Casimir bounds for Mn₁₆ as an open chain of 16

Sites 1, 2, 3, 4, 8, 9, 13, 14, 15, 16 are Mn³⁺ (s = 2); sites 5, 6, 7, 10, 11, 12 are Mn²⁺ (s = 5/2). H = Σ J Sᵢ·Sⱼ over 15 bonds (model values, cm⁻¹):
J = 6 on 2–3, 8–9, 14–15
J = 4 on 4–5, 7–8, 9–10, 12–13
J = −4 on 1–2, 3–4, 13–14, 15–16
J = 1 on 5–6, 6–7, 10–11, 11–12
Bound E₀, the lowest of its 4.6×10¹¹ energies, by splitting H into solvable pieces.

Bounds are rounded outwards (lower ones down, upper ones up). Gaps, the slack and its shares come from the printed numbers.

If H is a sum of pieces, E₀ is at least the sum of their lowest eigenvalues. S(A) sums the spins on the sites A, so S(A)² = Σ s(s+1) + 2Σ Sᵢ·Sⱼ. Two such spins of sizes a and b, coupled to c (written a ⊗ b → c), have S(A)·S(B) = [c(c+1) − a(a+1) − b(b+1)]/2. Images are under (1 16)(2 15)(3 14)(4 13)(5 12)(6 11)(7 10)(8 9).

Minimizing each bond, E₀ ≥ −4×4×2×2 − 3×6×2×(2 + 1) − 4×4×2×(5/2 + 1) − 4×(5/2)×(5/2 + 1) = −319. That would need S₆·S(5,7) = −2×8.75 = −17.5, below its minimum −15.

A star is a site with some of its neighbours. A linear program shares the couplings among stars:
  S₅·S(4,6) ≥ −(5/2)×(9/2 + 1) = −13.75; likewise S₁₂·S(11,13)
  S₇·S(6,8) ≥ −(5/2)×(9/2 + 1) = −13.75; likewise S₁₀·S(9,11)
  3 S₈·S(7,9) ≥ −3×2×(9/2 + 1) = −33; likewise S₉·S(8,10)
  −4 S₁·S₂ ≥ −4×2×2 = −16; likewise S₁₅·S₁₆
  6 S₂·S₃ ≥ −6×2×(2 + 1) = −36; likewise S₁₄·S₁₅
  −4 S₃·S₄ ≥ −4×2×2 = −16; likewise S₁₃·S₁₄
  3 S₄·S₅ ≥ −3×2×(5/2 + 1) = −21; likewise S₁₂·S₁₃
Pairs in several pieces get their full J: 3 + 1 = 4 on 4–5, 7–8; 2×3 = 6 on 8–9 (and pairs equivalent by symmetry). So E₀ ≥ −2×13.75 − 2×13.75 − 2×33 − 2×16 − 2×36 − 2×16 − 2×21 = −299.

Any state's mean energy bounds E₀ from above. A collinear state with 3, 4, 6, 8, 10, 12, 15, 16 down satisfies every bond and gives −3×24 − 4×20 − 4×16 − 4×6.25 = −241. In a coupled state Sᵢ acts as gᵢS(A) (projection theorem), with g = 1 at first. Joining A to B adds the energy K times the product S(A)·S(B), where K = Σ J gᵢgⱼ over the bonds between them:
  Align S(1,2) to 4: g = 1/2, inner bonds −4×4 = −16.
  Align S(7,9) to 9/2: g = 4/9 for s = 2 and 5/9 for s = 5/2.
  Align S(15,16) to 4: g = 1/2, inner bonds −4×4 = −16.
  S₁₄ with S(15,16), 2 ⊗ 4 → 2: product (6 − 6 − 20)/2 = −10, K = 6×(1/2) = 3, energy −30; g scales by (6 − 10)/6 = −2/3 and 5/3.
  S(1,2) with S₃, 4 ⊗ 2 → 2: product (6 − 20 − 6)/2 = −10, K = 6×(1/2) = 3, energy −30; g scales by (20 − 10)/6 = 5/3 and −2/3.
  S(1,2,3) with S₅, 2 ⊗ 5/2 → 9/2: product (24.75 − 6 − 8.75)/2 = 5, K = 0, energy 0; g scales by (6 + 5)/24.75 = 4/9 and 5/9.
  S(1,2,3,5) with S₄, 9/2 ⊗ 2 → 5/2: product (8.75 − 24.75 − 6)/2 = −11, K = −4×(−8/27) + 4×(5/9) = 92/27, energy −1012/27; g scales by (24.75 − 11)/8.75 = 11/7 and −4/7.
  S₁₂ with S(14,15,16), 5/2 ⊗ 2 → 9/2: product (24.75 − 8.75 − 6)/2 = 5, K = 0, energy 0; g scales by (8.75 + 5)/24.75 = 5/9 and 4/9.
  S(7,9) with S₈, 9/2 ⊗ 2 → 5/2: product (8.75 − 24.75 − 6)/2 = −11, K = 4×(5/9) + 6×(4/9) = 44/9, energy −484/9; g scales by (24.75 − 11)/8.75 = 11/7 and −4/7.
  S(7,8,9) with S₁₁, 5/2 ⊗ 5/2 → 5: product (30 − 8.75 − 8.75)/2 = 6.25, K = 0, energy 0; g scales by 1/2 and 1/2.
  S(7,8,9,11) with S₁₀, 5 ⊗ 5/2 → 5/2: product (8.75 − 30 − 8.75)/2 = −15, K = 4×(22/63) + 1×(1/2) = 239/126, energy −1195/42; g scales by (30 − 15)/8.75 = 12/7 and −5/7.
  S(12,14,15,16) with S₁₃, 9/2 ⊗ 2 → 5/2: product (8.75 − 24.75 − 6)/2 = −11, K = 4×(5/9) − 4×(−8/27) = 92/27, energy −1012/27; g scales by (24.75 − 11)/8.75 = 11/7 and −4/7.
  S(1…5) with S(7…11), 5/2 ⊗ 5/2 → 5: product (30 − 8.75 − 8.75)/2 = 6.25, K = 0, energy 0; g scales by 1/2 and 1/2.
  S(1…5,7…11) with S(12…16), 5 ⊗ 5/2 → 5/2: product (8.75 − 30 − 8.75)/2 = −15, K = 1×(3/7)×(55/63) = 55/147, energy −275/49; g scales by (30 − 15)/8.75 = 12/7 and −5/7.
  S(1…5,7…16) with S₆, 5/2 ⊗ 5/2 → 0: product (0 − 8.75 − 8.75)/2 = −8.75, K = 1×(110/147) + 1×(220/343) = 1430/1029, energy −3575/294.
So E₀ ≤ −2×16 − 2×30 − 2×1012/27 − 484/9 − 1195/42 − 275/49 − 3575/294 < −266.96, with S = 0.

method | certified E₀ | relative gap to −277.04
15 bonds | ≥ −319.00 | 15%
+ 14 stars | ≥ −299.00 | 7.9%
+ mixtures of S(A)², S(B)², S(A)·S(B) on pairs, ≤ 6 connected sites, stars or bicliques (0.8 s) | ≥ −299.00 | 7.9%
SDP, ⟨O†O⟩ ≥ 0 for O linear in the spins (64 moments, <0.1 s) | ≥ −354.94 | 28%
collinear | ≤ −241.00 | 13%
coupled | ≤ −266.96 | 3.6%
matrix-product state (80 multiplets kept, S = 0, 3 s) | ≤ −277.04 | 0

Uncertified ⟨Sᵢ·Sⱼ⟩, averaged over images, in the matrix-product state (coupled state in brackets): 3.82 (4.00) on 1–2, −5.27 (−5.00) on 2–3, 3.60 (3.26) on 3–4, −6.37 (−6.11) on 4–5, −6.66 (−6.08) on 5–6, −6.77 (−6.56) on 6–7, −6.01 (−5.67) on 7–8, −4.75 (−4.89) on 8–9. The last split's slack, −277.04 + 299 = 21.96, divides among its pieces by how far their means in that state (from unrounded correlations) exceed their minima:
piece | mean | minimum | share with images
6 S₂·S₃ | −31.63 | −36 | 40%
3 S₄·S₅ | −19.1 | −21 | 17%
−4 S₃·S₄ | −14.4 | −16 | 15%
S₇·S(6,8) | −12.78 | −13.75 | 9%
S₅·S(4,6) | −13.03 | −13.75 | 7%
3 S₈·S(7,9) | −32.28 | −33 | 7%
−4 S₁·S₂ | −15.29 | −16 | 6%
Rounding makes the shares total 101%.